Building Bazley's bound for ¹Σ⁺, ³Σ⁺ and ³Π in Li₂H⁵⁺ (line with spacings R and 3R/2, R = 1 bohr)

Two electrons move in the continuum around fixed nuclei: Li(1), Li(2) and H lie on a line in that order, with spacings R and 3R/2, where R = 1. In atomic units Ĥ = h₁ + h₂ + 1/r₁₂, with h = −∇²/2 − 3/r_Li(1) − 3/r_Li(2) − 1/r_H. Energies omit the nuclear repulsion, 9/1 + 3/1.5 + 3/2.5 = 12.2. The point group is C∞v, of whose rotations about the z axis only multiples of 45° are used to sort the states. In each of the sectors ¹Σ⁺ (totally symmetric), ³Σ⁺ and ³Π (transforming like x), the levels are E₀ ≤ E₁ ≤ …, with each multiplet counted once. Which configurations carry the lower bound on E₀?

Bounds are rounded outwards (lower ones down, upper ones up). Gaps and percentages come from the printed numbers.

The states of h below −1.16 are counted by the eigenvalues above 1 of its Birman–Schwinger kernel. Expanding that in 1950 Sturmians, with a bound on the rest, shows that eigenvalue number 31 is at most 0.979, so there are only 30: 10×σ + 6×π + 3×δ + φ. Gaussian orbitals |i⟩ approximate those, and 3×σ + 2×π more, marked °, allow for correlation. Bounds on their residuals prove h ≥ Σ eᵢ|i⟩⟨i| − 1.16(1 − P), where P projects on all 37. These are the main ones used below, with their radius about the centre of charge, their mean inverse distance from each kind of centre (which shows where they sit) and their e:

orbital | √⟨r²⟩ | ⟨1/r_Li(1)⟩ | ⟨1/r_Li(2)⟩ | ⟨1/r_H⟩ | e
1σ | 0.683 | 1.94 | 2.22 | 0.54 | −8.731
2σ | 0.850 | 2.26 | 2.00 | 0.54 | −6.863
1π | 1.20 | 0.96 | 1.02 | 0.49 | −3.961
3σ | 1.60 | 0.60 | 0.96 | 1.14 | −3.634
4σ | 1.7 | 0.89 | 0.71 | 0.62 | −3.050
5σ | 1.9 | 0.87 | 0.80 | 0.39 | −2.682
2π | 1.8 | 0.71 | 0.71 | 0.55 | −2.588
3π | 2.5 | 0.51 | 0.56 | 0.38 | −2.055
6σ | 2.5 | 0.54 | 0.66 | 0.77 | −1.984
7σ | 2.8 | 0.48 | 0.50 | 0.54 | −1.785
6π | 4.3 | 0.32 | 0.34 | 0.26 | −1.243
10σ | 4.4 | 0.30 | 0.36 | 0.40 | −1.192
11σ° | 1.6 | 2.00 | 2.21 | 0.50 | −0.791
12σ° | 2.0 | 1.84 | 1.25 | 0.45 | −0.469
13σ° | 2.1 | 1.21 | 1.62 | 0.62 | −0.210
8π° | 2.1 | 0.87 | 1.40 | 0.48 | −0.176

Without repulsion a configuration has its bare energy, the sum of its e. A state with an electron outside P is only known to lie above −8.731 − 1.16 = −9.891, a ceiling on every bound from these orbitals. Bazley's projection restores part of the repulsion: by Cauchy–Schwarz, 1/r₁₂ is at least the operator that is (Q r₁₂ Q)⁻¹ on a set Q of configurations and 0 elsewhere, so that replacement lowers every level. A bound is set either by an eigenvalue of the matrix inside Q or by something left outside. Q starts from the lowest configuration. Each later step adds the lowest one outside if that holds the bound down, and otherwise the one that gains most at that step. The first few give a certificate: with their bare energies D on a diagonal and a rounded matrix M ≥ Q r₁₂ Q, completing squares in D + M⁻¹ − x leaves as many negative ones as there are eigenvalues below x. That is done with the exact M⁻¹ and shown rounded, without terms under 0.0005, and rounding M and x can leave it a little below the table's row for the same configurations. The conclusions use each table's last row, and not these short certificates.

¹Σ⁺ has 13·14/2 (σ⊗σ) + 8·9/2 (π⊗π) + 3·4/2 (δ⊗δ) + 1·2/2 (φ⊗φ) = 134 configurations. From above, 256 correlated Gaussians give −15.9747, which leaves 1.4873 to recover from bare (1σ)².

added to Q | its bare energy | bound set by | E₀ ≥ | recovered
(1σ)² | −8.731 − 8.731 = −17.462 | Q's matrix | −16.258 | 81.0%
(2σ)² | −6.863 − 6.863 = −13.726 | Q's matrix | −16.195 | 85.2%
1σ 3σ | −8.731 − 3.634 = −12.365 | Q's matrix | −16.176 | 86.5%
1σ 4σ | −8.731 − 3.050 = −11.781 | Q's matrix | −16.166 | 87.1%
1σ 11σ° | −8.731 − 0.791 = −9.522 | Q's matrix | −16.159 | 87.6%
(1π)² | −3.961 − 3.961 = −7.922 | Q's matrix | −16.153 | 88.0%
1σ 7σ | −8.731 − 1.785 = −10.516 | Q's matrix | −16.147 | 88.4%
all 134 |  | Q's matrix | −16.058 | 94.4%

For the first three, with x = −16.179:

rows of M | rows of M⁻¹, to four decimals | diagonal of D + M⁻¹ − x
0.832  −0.240  −0.174 | 1.3126  0.3031  0.1113 | 0.0296
−0.240  0.993  0.126 | 0.3031  1.0866  −0.0492 | 3.5396
−0.174  0.126  1.709 | 0.1113  −0.0492  0.6001 | 4.4141

The quadratic form is about 4.414(v₃ + 0.025v₁ − 0.011v₂)² + 3.539(v₂ + 0.086v₁)² + 0.0007v₁². Outside Q nothing is below 1σ 2σ at −15.594, so E₀ ≥ −16.179, against the table's −16.176.

³Σ⁺ has 13·12/2 (σ⊗σ) + 8·7/2 (π⊗π) + 3·2/2 (δ⊗δ) = 109 configurations. From above, 256 correlated Gaussians give −14.6335, which leaves 0.9605 to recover from bare 1σ 2σ.

added to Q | its bare energy | bound set by | E₀ ≥ | recovered
1σ 2σ | −8.731 − 6.863 = −15.594 | Q's matrix | −14.738 | 89.1%
2σ 3σ | −6.863 − 3.634 = −10.497 | Q's matrix | −14.724 | 90.6%
2σ 5σ | −6.863 − 2.682 = −9.545 | Q's matrix | −14.717 | 91.3%
2σ 6σ | −6.863 − 1.984 = −8.847 | Q's matrix | −14.711 | 91.9%
2σ 13σ° | −6.863 − 0.210 = −7.073 | Q's matrix | −14.704 | 92.7%
2σ 10σ | −6.863 − 1.192 = −8.055 | Q's matrix | −14.700 | 93.1%
2σ 12σ° | −6.863 − 0.469 = −7.332 | Q's matrix | −14.695 | 93.6%
all 109 |  | Q's matrix | −14.660 | 97.2%

For the first three, with x = −14.718:

rows of M | rows of M⁻¹, to four decimals | diagonal of D + M⁻¹ − x
1.168  −0.197  −0.124 | 0.8795  0.0966  0.0662 | 0.0035
−0.197  1.867  −0.108 | 0.0966  0.5481  0.0394 | 4.7691
−0.124  −0.108  1.806 | 0.0662  0.0394  0.5606 | 5.7336

The quadratic form is about 5.734(v₃ + 0.012v₁ + 0.007v₂)² + 4.769(v₂ + 0.020v₁)² + 0.0008v₁². Outside Q nothing is below 1σ 3σ at −12.365, so E₀ ≥ −14.718, against the table's −14.717.

³Π has 13·8 (σ⊗π) + 8·3 (π⊗δ) + 3·1 (δ⊗φ) = 131 configurations. From above, 256 correlated Gaussians give −11.8341, which leaves 0.8579 to recover from bare 1σ 1π.

added to Q | its bare energy | bound set by | E₀ ≥ | recovered
1σ 1π | −8.731 − 3.961 = −12.692 | Q's matrix | −11.933 | 88.5%
1σ 3π | −8.731 − 2.055 = −10.786 | Q's matrix | −11.917 | 90.3%
2σ 2π | −6.863 − 2.588 = −9.451 | Q's matrix | −11.910 | 91.2%
1σ 8π° | −8.731 − 0.176 = −8.907 | Q's matrix | −11.904 | 91.9%
1σ 6π | −8.731 − 1.243 = −9.974 | Q's matrix | −11.895 | 92.9%
1π 3σ | −3.961 − 3.634 = −7.595 | Q's matrix | −11.891 | 93.4%
1π 4σ | −3.961 − 3.050 = −7.011 | Q's matrix | −11.886 | 94.0%
all 131 |  | Q's matrix | −11.856 | 97.4%

For the first three, with x = −11.911:

rows of M | rows of M⁻¹, to four decimals | diagonal of D + M⁻¹ − x
1.318  −0.306  −0.174 | 0.7900  0.0958  0.0685 | 0.0090
−0.306  2.438  0.118 | 0.0958  0.4231  −0.0181 | 1.5481
−0.174  0.118  1.841 | 0.0685  −0.0181  0.5508 | 3.0108

The quadratic form is about 3.011(v₃ + 0.023v₁ − 0.006v₂)² + 1.548(v₂ + 0.062v₁)² + 0.0015v₁². Outside Q nothing is below 1σ 2π at −11.319, so E₀ ≥ −11.911, against the table's −11.910.

Taking out of the full Q every configuration with an orbital of one symmetry lowers the bounds by:

orbitals | ¹Σ⁺ | ³Σ⁺ | ³Π
σ | 1.404 (to bare (1σ)²) | 0.934 (to bare 1σ 2σ) | 0.836 (to bare 1σ 1π)
π | 0.033 | 0.006 | 0.836 (to bare 1σ 1π)
δ | under 0.001 | under 0.001 | 0.005
φ | under 0.001 | unused | under 0.001

The full bounds took 27 s. In the vector that attains each (uncertified), the slack comes from the projected repulsion and from replacing h by e. Those two parts reach from the unrounded bound up to that vector's own true energy, and so need not add up to the gap to the Gaussians' upper bound. That gap is also given relative to the ionization energy (the ion's ground energy, from a separate trial function, less this level's upper bound: −8.726 + 15.974 = 7.248 for ¹Σ⁺, −8.726 + 14.633 = 5.907 for ³Σ⁺, −8.726 + 11.834 = 3.108 for ³Π).

sector | leading weights | true − projected repulsion | ⟨h₁ + h₂⟩ − bare | gap
¹Σ⁺ | (1σ)² 0.983, (2σ)² 0.011, 1σ 3σ 0.0020 | 1.4102 − 1.3296 = 0.0806 | 0.0126 | 0.0833 (1.1%)
³Σ⁺ | 1σ 2σ 0.997, 2σ 3σ 0.00069 | 0.9344 − 0.9203 = 0.0141 | 0.0135 | 0.0265 (0.45%)
³Π | 1σ 1π 0.988, 1σ 3π 0.0077, 2σ 2π 0.00093 | 0.8239 − 0.8067 = 0.0172 | 0.0076 | 0.0219 (0.70%)